Lower bounds from spin-reflection positivity for a 14-site piece of the square lattice in the attractive Hubbard model

The sites, with one orbital each, lie on a square grid:

 1   2
 3   4   5   6   7
         8   9  10
        11  12  13  14

The 18 nearest-neighbour bonds are 1–2, 3–4–5–6–7, 8–9–10, 11–12–13–14, 1–3, 2–4, 5–8, 6–9, 7–10, 8–11, 9–12 and 10–13. The Hamiltonian is H = −t Σ hᵢⱼ + U Σ nᵢ↑nᵢ↓, where hᵢⱼ = Σσ (c†ᵢσ cⱼσ + h.c.) hops along a bond. Here t = 1 and U = −1, so energies are in units of t.

E(N) is the lowest energy of this finite lattice model with N electrons. We certify E(6) and its even neighbours.

Bounds are rounded outwards (lower ones down, upper ones up), unless marked ≈. Differences and percentages come from the printed numbers, and errors marked < are rounded up.

Every multiplet of 6 electrons has a state with three of each spin. Its amplitudes form a 364×364 matrix W, indexed by the up and down occupations a and b. H acts as L(W) = TW + WT + D∘W, where T is the one-body operator for three spinless fermions, ∘ multiplies entries and D(a, b) = −a·b. So D is minus a Gram matrix.

Replacing a Hermitian W by |W| can't raise that term and changes no other, so some lowest state has W₀ ⪰ 0 (Lieb). If W ≻ 0 and L(W) ⪰ eW, then E(6) tr(W₀W) = tr(W₀L(W)) ≥ e tr(W₀W). This matrix form of Barta's bound needs only 364×364 factorizations for 132,496 amplitudes. The one-electron levels are ±2.889, ±2.165, ±1.571, ±1.414, ±0.705 and 0 (four times). W = 1 has L(W) = 2T − 3, so the lowest three give e ≈ 2×(−6.625) − 3 = −16.250. The best determinant found gives −13.99917 and a converged Lanczos vector −14.10885. Errors below are measured from the latter, as shares of the correlation energy between the two, 0.10968.

The matrix exp(−βT) is a number-projected BCS state, and multiplying its entries by exp(−gD), a Gutzwiller factor, keeps it positive. With tr W² = 1 and δ = 10⁻⁷ added to the diagonal, the largest e and the Rayleigh quotient bracket E(6) (a dash is below −100):

β | g = 0 | g = 0.05 | g = 0.1 | g = 0.2 | g = 0.3
0.3 | [−15.01, −9.3] | [−15.04, −9.1] | [−15.08, −8.9] | [−15.2, −8.5] | [−15.3, −8.0]
0.5 | [−14.64, −11.5] | [−14.67, −11.3] | [−14.71, −11.1] | [−14.78, −10.7] | [−14.85, −10.3]
0.7 | [−16.6, −12.6] | [−14.46, −12.5] | [−14.49, −12.4] | [−14.56, −12.1] | [−14.63, −11.8]
1.5 | [–, −13.83] | [−39, −13.85] | [−17.3, −13.85] | [−14.26, −13.80] | [−14.31, −13.67]
3 | [–, −13.94] | [−50, −13.99] | [−31, −14.019] | [−23.4, −14.029] | [−21.5, −13.96]
10 | [–, −13.99] | [–, −14.037] | [−100, −14.068] | [–, −14.084] | [–, −14.034]

The best lower bound here, at β = 1.5 and g = 0.2, errs by 138%, and the best upper bound, at β = 10 and g = 0.2, by 23%. The latter state's own lower bound is worse than that of W = 1. Lanczos vectors grown from W = 1 needn't be positive, so δ is tuned for their lower bounds.

steps | least eigenvalue of W | δ | E(6) ≥ | error | E(6) ≤ | error
4 | −0.04 | 0.1 | −14.97 | 785% | −11.815 | >1000%
8 | −0.01 | 0.03 | −14.30 | 174% | −13.884 | 205%
12 | −0.01 | 0.1 | −14.54 | 393% | −14.047 | 56%
16 | −0.03 | 0.3 | −15.02 | 831% | −14.087 | 20%
24 | −3×10⁻⁴ | 0.003 | −14.53 | 384% | −14.10876 | 0.082%
32 | −3×10⁻⁶ | 10⁻⁴ | −14.1147 | 5.3% | −14.10885 | <0.010%

After 77 Lanczos steps, W's eigenvalues begin 0.977, 0.143, 0.079, 0.062 and 0.061, and three of the 364 are below 10⁻⁷. With δ = 10⁻⁷ it proves −14.10887 ≤ E(6) ≤ −14.10885, in 0.8 s. Other sectors go the same way.

N | size of W | free electrons | E(N) ≥ | E(N) ≤ | E(N) − E(N − 2)
2 | 14 | −5.778 | −5.9279 | −5.9278 | –
4 | 91 | −10.108 | −10.5249 | −10.5248 | [−4.5971, −4.5969]
6 | 364 | −13.250 | −14.1089 | −14.1088 | [−3.5841, −3.5839]
8 | 1001 | −16.078 | −17.4294 | −17.4293 | [−3.3206, −3.3204]

So at N = 6 the next pair costs 0.2633 to 0.2637 more than the last, against 0.314 for free electrons.